Ground-state bootstrap of an anharmonic well in a magnetic field

A spinless particle of unit mass and charge moves in ℝ², with ħ = 1, in a uniform field B = 2 across the plane. H = ½(p − A)² + V, with A = ½B(−y, x) and
  V = −3(x² + y²) + (x² + y²)² − 2x²y² − 0.25x.
Bound the ground energy E₀ on both sides.

Bounds, including those on V and trial energies, are rounded outwards (lower ones down, upper ones up). Widths, growth factors and percentages come from the printed numbers, and keep two significant digits.

Expanded,
  H = 0.5p_x² + 0.5p_y² − xp_y + yp_x + x⁴ + y⁴ − 2.5x² − 2.5y² − 0.25x.
Means are averaged over the symmetry y → −y with complex conjugation. The equations of motion are
  i[H, x] = p_x + y
  i[H, y] = p_y − x
  i[H, p_x] = p_y − 4x³ + 5x + 0.25
  i[H, p_y] = −p_x − 4y³ + 5y
and stationarity gives
  O = y: ⟨p_y⟩ − ⟨x⟩ = 0
  O = p_x: ⟨p_y⟩ − 4⟨x³⟩ + 5⟨x⟩ + 0.25 = 0
  O = xy: ⟨xp_y⟩ + ⟨yp_x⟩ − ⟨x²⟩ + ⟨y²⟩ = 0
  O = xp_x: ⟨p_x²⟩ + ⟨xp_y⟩ + ⟨yp_x⟩ − 4⟨x⁴⟩ + 5⟨x²⟩ + 0.25⟨x⟩ = 0
  O = yp_y: ⟨p_y²⟩ − ⟨xp_y⟩ − ⟨yp_x⟩ − 4⟨y⁴⟩ + 5⟨y²⟩ = 0
No operator lowers the ground energy, so ⟨O†[H, O]⟩ ≥ 0:
  O = x − iy: −⟨xp_y⟩ + ⟨yp_x⟩ + ⟨x²⟩ + ⟨y²⟩ + 1 ≥ 0
  O = p_x + ip_y: −⟨p_x²⟩ − ⟨p_y²⟩ + 4⟨x³p_y⟩ − 4⟨y³p_x⟩ − 5⟨xp_y⟩ + 5⟨yp_x⟩ − 0.25⟨p_y⟩ + 6⟨x²⟩ + 6⟨y²⟩ − 5 ≥ 0
  O = p_x − ip_y: ⟨p_x²⟩ + ⟨p_y²⟩ − 4⟨x³p_y⟩ + 4⟨y³p_x⟩ + 5⟨xp_y⟩ − 5⟨yp_x⟩ + 0.25⟨p_y⟩ + 6⟨x²⟩ + 6⟨y²⟩ − 5 ≥ 0
  O = p_x − ix: −⟨p_x²⟩ + ⟨xp_y⟩ − ⟨yp_x⟩ − 4⟨x⁴⟩ + 11⟨x²⟩ + 0.25⟨x⟩ − 2 ≥ 0
  O = p_y − iy: −⟨p_y²⟩ + ⟨xp_y⟩ − ⟨yp_x⟩ − 4⟨y⁴⟩ + 11⟨y²⟩ − 2 ≥ 0

The lowest Landau level and V ≥ −4.809, which a sum of squares proves, give E₀ ≥ −3.809. With mixed moments, H equals −3.7 + v†Gv, where the positive pivots of G's Gaussian elimination show that it is a sum of squares:
  v = (p_y, ip_x, y², x², iy, x, 1), G = [0.5, −0.482, 0, 0, −0.494, −0.5, 0; −0.482, 0.5, 0, 0.124, 0.5, 0.488, −0.187; 0, 0, 1, 0, 0, 0, −1.51; 0, 0.124, 0, 1, 0.084, 0, −1.51; −0.494, 0.5, 0, 0.084, 0.52, 0.498, −0.127; −0.5, 0.488, 0, 0, 0.498, 0.52, −0.001; 0, −0.187, −1.51, −1.51, −0.127, −0.001, 4.682], pivots ≈ 0.50, 0.035, 1.0, 0.57, 0.016, 0.018, 0.12
So E₀ ≥ −3.7.

By themselves, squares O†O with O above weight 2 add nothing, since their leading terms can't cancel. They count in the rows that impose both ⟨O†O⟩ ≥ 0 and ⟨O†[H, O]⟩ ≥ 0. The weights are 1 for x and y and 2 for each momentum. The table has the least and greatest ⟨H⟩ that the constraints allow, for all O up to a weight, from exactly checked semidefinite duals. The width between them is relative to E₀ − min V ≈ 3.17.

constraints | free moments | lower | upper | width | seconds
squares only | 16 | −3.52 | none | — | 0.01
both, weight 2 | 13 | −3.52 | −0.40 | 0.98 | 0.03
both, weight 3 | 27 | −1.92 | −0.47 | 0.46 | 0.06
both, weight 4 | 43 | −1.655 | −0.92 | 0.23 | 0.3
both, weight 5 | 70 | −1.6355 | −1.13 | 0.16 | 1
both, weight 6 | 99 | −1.634493 | −1.545 | 0.028 | 9
both, weight 7 | 143 | −1.63446389 | −1.63419 | 8.6×10⁻⁵ | 52

A trial state with 46 oscillator states a mode gives E₀ ≤ −1.63446330. With constraints left out at weight 5, each bound's distance from the opposite end of the best interval, [−1.63446389, −1.63446330], grows by the factor in brackets:

restriction | lower | upper
momenta appear in no product | −2.09 (×440) | −0.45 (×2.3)
no product of two momenta | −1.652 (×17) | −1.00 (×1.3)
no O above weight 2 mixes variables | −1.715 (×78) | −0.92 (×1.4)
⟨O†[H, O]⟩ ≥ 0 only to weight 4, stationarity kept | −1.655 (×20) | −0.92 (×1.4)
⟨O†O⟩ only to weight 4 | −1.6397 (×5.1) | −1.08 (×1.1)

With ⟨H⟩ at most the trial state's energy, the constraints bound other means, beside uncertified values.

mean of | certified at weight 5 | an optimum with squares only
L = xp_y − yp_x | [1.798, 1.827] | 2.02
x² + y² | [2.266, 2.280] | 3.00
x | [0.973, 1.010] | 0.11
x² − y² | [0.171, 0.189] | −0.00087
(x² + y²)² | [6.481, 6.543] | 9.02

The trial states (x + iy)ᵐ exp(−(x² + y²)/4v) have energies
  m = 0: 0.25/v − 5v + 6v² ≤ −0.500 at v = 0.5
  m = 1: 0.5/v − 1 − 10v + 18v² ≤ −0.885 at v = 0.38
  m = 2: 0.75/v − 2 − 15v + 36v² ≤ −0.771 at v = 0.31
At B = 0, weight 5 and a trial state put the ground energy in [−1.91728, −1.91707], so the diamagnetic shift is in [0.282606, 0.282817]. Keeping the zero-field state adds B²⟨x² + y²⟩/8 ≈ 1.062, which is 280% above the shift's upper bound. In other fields, at weight 5:

B | E₀ | ⟨xp_y − yp_x⟩
1 | [−1.83, −1.60] | [0.72, 0.98]
3 | [−1.38, −0.83] | [2.35, 3.16]
4 | [−1.08, −0.49] | [3.41, 4.39]